From DQG towards DQG+T1+T2, one inequality at a time: borirene (C₂H₃B), (4e, 5o)

The model geometry is planar C2v, with these bond lengths in Å: C1–C2 1.35; each B–C 1.48; C1–H1, C2–H2 1.09; B–H3 1.19. Angle: H1–C1–B 158°. H is the Coulomb Hamiltonian of 4 electrons in the 5 natural orbitals of a ¹A₁ CASSCF/cc-pVDZ solution, with 8 inner orbitals (5 a₁, 3 b₂) kept full. This finite model is defined by its integrals in double precision, and its lower bounds say nothing about the continuum.

Orbitals (C2v labels; main atomic weights):
1 (a₁): σ(C1–C2); C 2p 85%, C 2s 12%
2 (b₁): π(C–C, B–C); C 2p 81%, B 2p 18%
3 (a₂): π*(C1–C2); C 2p 99%
4 (b₂): σ*(C1–C2); C 2p 61%, C 2s 33%
5 (b₁): π*(B–C); B 2p 64%, C 2p 14%, non-valence 22%

The determinant Φ with occupations |22000⟩ lies at −102.1092 hartree. E is H's lowest singlet eigenvalue, in millihartree (mEh) from there, and −E will be called the correlation energy. Starting from the DQG lower bound, how much does each short violated inequality of type T1 or T2 buy?

Energy bounds are rounded outwards (lower ones down, upper ones up). The gaps and percentages that follow come from the printed numbers.

⟨H⟩ is linear in the one- and two-electron density matrices (the moments), so its minimum under conditions that every state obeys is a lower bound, here certified in interval arithmetic. The minimizing moments are called the optimum. With annihilators a, occupations n = a†a and their total N, ⟨B†B⟩ ≥ 0 for any linear combination B of monomials aa (D), a†a† (Q) or a†a (G). For aaa (T1) or a†aa (T2), the three-electron terms cancel in ⟨B†B + BB†⟩ ≥ 0. The moments are spin-invariant, and obey the sum rules ⟨X(N − 4)⟩ = ⟨XS_z⟩ = 0 for X = 1 or a†a.

Full CI (17 ¹A₁ functions) gives a state Ψ with the leading weights |22000⟩ 0.965, |20200⟩ 0.016, |11110⟩ 0.0099, |02020⟩ 0.0047, |20002⟩ 0.0037, |02002⟩ 0.00044 and occupations 1.979, 1.949, 0.043, 0.020, 0.008. Ψ proves E ≤ −51.6250 and is numerically exact, so a lower bound's gap to that is its own slack. DQG gives E ≥ −53.619, a gap of 3.9% of the correlation energy, and DQG+T1+T2 gives E ≥ −51.6612 (0.070%, in 0.2 s). Each step below finds a few monomials that expose a violation in the last optimum, imposes the condition on all their combinations (a small block of its matrix), and minimizes again. Progress is given as a share of the way from DQG to DQG+T1+T2. Moments are uncertified, and those of the DQG optimum include the occupations 1.975, 1.946, 0.047, 0.022, 0.010.

Step 1. The optimum violates T2 on orbitals 1 [σ(C1–C2)], 2 [π(C–C, B–C)] and 4 [σ*(C1–C2)]. Take B₁ = a†₂↓a₂↑a₁↑ and B₂ = a†₄↓a₄↑a₁↑ (braces are anticommutators).
rounded mean of | Ψ | DQG
{B₁†, B₁} = n₁↑n₂↑(1−n₂↓) + (1−n₁↑)(1−n₂↑)n₂↓ = n₂↓ + n₁↑n₂↑ − n₁↑n₂↓ − n₂↑n₂↓ | 0.0029 | 0.0014
{B₂†, B₂} = n₁↑n₄↑(1−n₄↓) + (1−n₁↑)(1−n₄↑)n₄↓ | 0.0007 | 0.0003
{B₁†, B₂} = [n₁↑ + (1−n₁↑)]a†₂↑a†₄↓a₄↑a₂↓ = a†₂↑a†₄↓a₄↑a₂↓ | 0.0014 | 0.0023
In the last column the cross term's size exceeds the Cauchy–Schwarz limit √(0.0014×0.0003) = 0.0006. For B = B₁ − B₂, ⟨B†B + BB†⟩ = 0.0014 + 0.0003 − 2×0.0023 = −0.0029, against 0.0008 in Ψ. Then E ≥ −53.534, up by 0.085, and 4.3% of the way.

Step 2. The optimum violates T2 on orbitals 2 [π(C–C, B–C)] and 5 [π*(B–C)]. Take B₁ = a†₂↓a₅↑a₂↑ and B₂ = a†₅↓a₅↑a₂↑.
rounded mean of | Ψ | after step 1
{B₁†, B₁} = n₂↑(1−n₂↓)n₅↑ + (1−n₂↑)n₂↓(1−n₅↑) = n₂↓ − n₂↑n₂↓ + n₂↑n₅↑ − n₂↓n₅↑ | 0.0050 | 0.0049
{B₂†, B₂} = n₂↑n₅↑(1−n₅↓) + (1−n₂↑)(1−n₅↑)n₅↓ | 0.0001 | 0.0000
{B₁†, B₂} = −[n₂↑n₅↑ − (1−n₂↑)(1−n₅↑)]a†₅↓a₂↓ = (1 − n₂↑ − n₅↑)a†₅↓a₂↓ | 0.0006 | 0.0021
In the last column B₂ has a mean square of about zero, which by Cauchy–Schwarz leaves no room for such a cross term. For B = B₁ − 2B₂, ⟨B†B + BB†⟩ = 0.0049 + 4×0.0000 − 4×0.0021 = −0.0035, against 0.0030 in Ψ. Then E ≥ −53.426, up by 0.108, and 9.9% of the way.

Step 3. The optimum violates T1 on orbitals 1 [σ(C1–C2)], 4 [σ*(C1–C2)] and 5 [π*(B–C)]. Take B₁ = a₅↓a₅↑a₄↑ and B₂ = a₄↑a₁↓a₁↑.
rounded mean of | Ψ | after step 2
{B₁†, B₁} = n₄↑n₅↑n₅↓ + (1−n₄↑)(1−n₅↑)(1−n₅↓) = 1 − n₄↑ − n₅↑ − n₅↓ + n₄↑n₅↑ + n₄↑n₅↓ + n₅↑n₅↓ | 0.9857 | 0.9869
{B₂†, B₂} = n₁↑n₁↓n₄↑ + (1−n₁↑)(1−n₁↓)(1−n₄↑) | 0.0007 | 0.0001
{B₁†, B₂} = [n₄↑ + (1−n₄↑)]a†₅↑a†₅↓a₁↓a₁↑ = a†₅↑a†₅↓a₁↓a₁↑ | −0.0212 | −0.0295
In the last column the cross term's size exceeds the Cauchy–Schwarz limit √(0.9869×0.0001) = 0.0099. For B = B₁ + 21B₂, ⟨B†B + BB†⟩ = 0.9869 + 441×0.0001 − 42×0.0295 = −0.2080, against 0.4040 in Ψ. Then E ≥ −53.319, up by 0.107, and 15% of the way.

Step 4. The optimum violates T2 on orbitals 1 [σ(C1–C2)], 2 [π(C–C, B–C)], 3 [π*(C1–C2)], 4 [σ*(C1–C2)] and 5 [π*(B–C)]. Take B₁ = a†₁↓a₅↓a₃↑, B₂ = a†₅↑a₄↑a₂↑ and B₃ = a†₄↓a₅↓a₂↑, with {B₁†, B₂} = 0.
rounded mean of | Ψ | after step 3
{B₁†, B₁} = (1−n₁↓)n₃↑n₅↓ + n₁↓(1−n₃↑)(1−n₅↓) = n₁↓ − n₁↓n₃↑ − n₁↓n₅↓ + n₃↑n₅↓ | 0.9679 | 0.9668
{B₂†, B₂} = n₂↑n₄↑(1−n₅↑) + (1−n₂↑)(1−n₄↑)n₅↑ | 0.0116 | 0.0109
{B₃†, B₃} = n₂↑(1−n₄↓)n₅↓ + (1−n₂↑)n₄↓(1−n₅↓) | 0.0040 | 0.0032
{B₁†, B₃} = [n₅↓ + (1−n₅↓)]a†₃↑a†₄↓a₂↑a₁↓ = a†₃↑a†₄↓a₂↑a₁↓ | −0.0563 | −0.0575
{B₂†, B₃} = [n₂↑ + (1−n₂↑)]a†₄↑a†₄↓a₅↓a₅↑ = a†₄↑a†₄↓a₅↓a₅↑ | 0.0021 | 0.0031
For B = B₁ − 3B₂ + 13B₃, the last column gives ⟨B†B + BB†⟩ = 0.9668 + 9×0.0109 + 169×0.0032 − 26×0.0575 − 78×0.0031 = −0.1311, against 0.1207 in Ψ. Then E ≥ −53.195, up by 0.124, and 22% of the way.

Step 5. The optimum violates T2 on orbitals 1 [σ(C1–C2)], 2 [π(C–C, B–C)], 3 [π*(C1–C2)] and 4 [σ*(C1–C2)]. Take B₁ = a†₄↓a₄↑a₃↑ and B₂ = a†₂↓a₄↑a₁↑.
rounded mean of | Ψ | after step 4
{B₁†, B₁} = n₃↑n₄↑(1−n₄↓) + (1−n₃↑)(1−n₄↑)n₄↓ = n₄↓ + n₃↑n₄↑ − n₃↑n₄↓ − n₄↑n₄↓ | 0.0030 | 0.0032
{B₂†, B₂} = n₁↑(1−n₂↓)n₄↑ + (1−n₁↑)n₂↓(1−n₄↑) | 0.0007 | 0.0002
{B₁†, B₂} = [n₄↑ + (1−n₄↑)]a†₂↓a†₃↑a₄↓a₁↑ = a†₂↓a†₃↑a₄↓a₁↑ | −0.0009 | −0.0022
In the last column the cross term's size exceeds the Cauchy–Schwarz limit √(0.0032×0.0002) = 0.0008. For B = B₁ + 2B₂, ⟨B†B + BB†⟩ = 0.0032 + 4×0.0002 − 4×0.0022 = −0.0048, against 0.0022 in Ψ. Then E ≥ −53.159, up by 0.036, and 23% of the way.

Step 6. The optimum violates T2 on orbitals 1 [σ(C1–C2)], 2 [π(C–C, B–C)], 3 [π*(C1–C2)] and 4 [σ*(C1–C2)]. Take B₁ = a†₁↓a₂↑a₁↑ and B₂ = a†₃↓a₄↑a₁↑.
rounded mean of | Ψ | after step 5
{B₁†, B₁} = n₁↑(1−n₁↓)n₂↑ + (1−n₁↑)n₁↓(1−n₂↑) = n₁↓ − n₁↑n₁↓ + n₁↑n₂↑ − n₁↓n₂↑ | 0.0029 | 0.0032
{B₂†, B₂} = n₁↑(1−n₃↓)n₄↑ + (1−n₁↑)n₃↓(1−n₄↑) | 0.0003 | −0.0002
{B₁†, B₂} = [n₁↑ + (1−n₁↑)]a†₂↑a†₃↓a₄↑a₁↓ = a†₂↑a†₃↓a₄↑a₁↓ | −0.0009 | −0.0015
The last column's −0.0002 for B₂ is already impossible, and the cross term makes it worse. For B = B₁ + 2B₂, ⟨B†B + BB†⟩ = 0.0032 − 4×0.0002 − 4×0.0015 = −0.0036, against 0.0005 in Ψ. Then E ≥ −53.123, up by 0.036, and 25% of the way.

Step 7. The optimum violates T2 on orbitals 1 [σ(C1–C2)], 2 [π(C–C, B–C)], 3 [π*(C1–C2)] and 4 [σ*(C1–C2)]. Take B₁ = a†₂↓a₄↑a₃↑, B₂ = a†₃↓a₄↑a₂↑ and B₃ = a†₃↓a₃↑a₁↑.
rounded mean of | Ψ | after step 6
{B₁†, B₁} = (1−n₂↓)n₃↑n₄↑ + n₂↓(1−n₃↑)(1−n₄↑) = n₂↓ − n₂↓n₃↑ − n₂↓n₄↑ + n₃↑n₄↑ | 0.96528 | 0.96411
{B₂†, B₂} = n₂↑(1−n₃↓)n₄↑ + (1−n₂↑)n₃↓(1−n₄↑) | 0.02080 | 0.02295
{B₃†, B₃} = n₁↑n₃↑(1−n₃↓) + (1−n₁↑)(1−n₃↑)n₃↓ | 0.00643 | 0.00584
{B₁†, B₂} = −[n₄↑ + (1−n₄↑)]a†₃↑a†₃↓a₂↓a₂↑ = −a†₃↑a†₃↓a₂↓a₂↑ | 0.12567 | 0.13408
{B₁†, B₃} = −[n₃↑ + (1−n₃↑)]a†₃↓a†₄↑a₂↓a₁↑ = −a†₃↓a†₄↑a₂↓a₁↑ | 0.05626 | 0.05600
{B₂†, B₃} = [(1−n₃↓) + n₃↓]a†₂↑a†₄↑a₃↑a₁↑ = a†₂↑a†₄↑a₃↑a₁↑ | 0.01100 | 0.01176
For B = B₁ − 11B₂ + 14B₃, the last column gives ⟨B†B + BB†⟩ = 0.96411 + 121×0.02295 + 196×0.00584 − 22×0.13408 + 28×0.05600 − 308×0.01176 = −0.11814, against 0.16490 in Ψ. Then E ≥ −52.959, up by 0.164, and 34% of the way.

Step 8. The optimum violates T1 on orbitals 2 [π(C–C, B–C)], 3 [π*(C1–C2)] and 5 [π*(B–C)]. Take B₁ = a₅↓a₅↑a₃↑ and B₂ = a₃↑a₂↓a₂↑.
rounded mean of | Ψ | after step 7
{B₁†, B₁} = n₃↑n₅↑n₅↓ + (1−n₃↑)(1−n₅↑)(1−n₅↓) = 1 − n₃↑ − n₅↑ − n₅↓ + n₃↑n₅↑ + n₃↑n₅↓ + n₅↑n₅↓ | 0.9743 | 0.9737
{B₂†, B₂} = n₂↑n₂↓n₃↑ + (1−n₂↑)(1−n₂↓)(1−n₃↑) | 0.0040 | 0.0032
{B₁†, B₂} = [n₃↑ + (1−n₃↑)]a†₅↑a†₅↓a₂↓a₂↑ = a†₅↑a†₅↓a₂↓a₂↑ | −0.0598 | −0.0623
In the last column the cross term's size exceeds the Cauchy–Schwarz limit √(0.9737×0.0032) = 0.0558. For B = B₁ + 13B₂, ⟨B†B + BB†⟩ = 0.9737 + 169×0.0032 − 26×0.0623 = −0.1053, against 0.0955 in Ψ. Then E ≥ −52.899, up by 0.060, and 37% of the way.

Some later steps, taken in the same way:
step | type | the block's lowest eigenvalue | E ≥ | of the way | gap over −E
10 | T2 | −0.00037 | −52.841 | 40% | 2.4%
15 | T1 | −0.00030 | −52.650 | 49% | 2.0%
20 | T2 | −0.00017 | −52.475 | 58% | 1.6%
30 | T2 | −0.000093 | −52.344 | 65% | 1.4%
40 | T2 | −0.000015 | −52.295 | 68% | 1.3%

At step 10, withdrawing the block of step 1, 2, 3, 4, 5, 6, 7 or 8 would cost 0.115, 0.124, under 0.001, 0.258, under 0.001, 0.074, 0.206 or 0.052 mEh. After step 40, the whole matrices still have an eigenvalue of −0.00040 in T1 and −0.00050 in T2.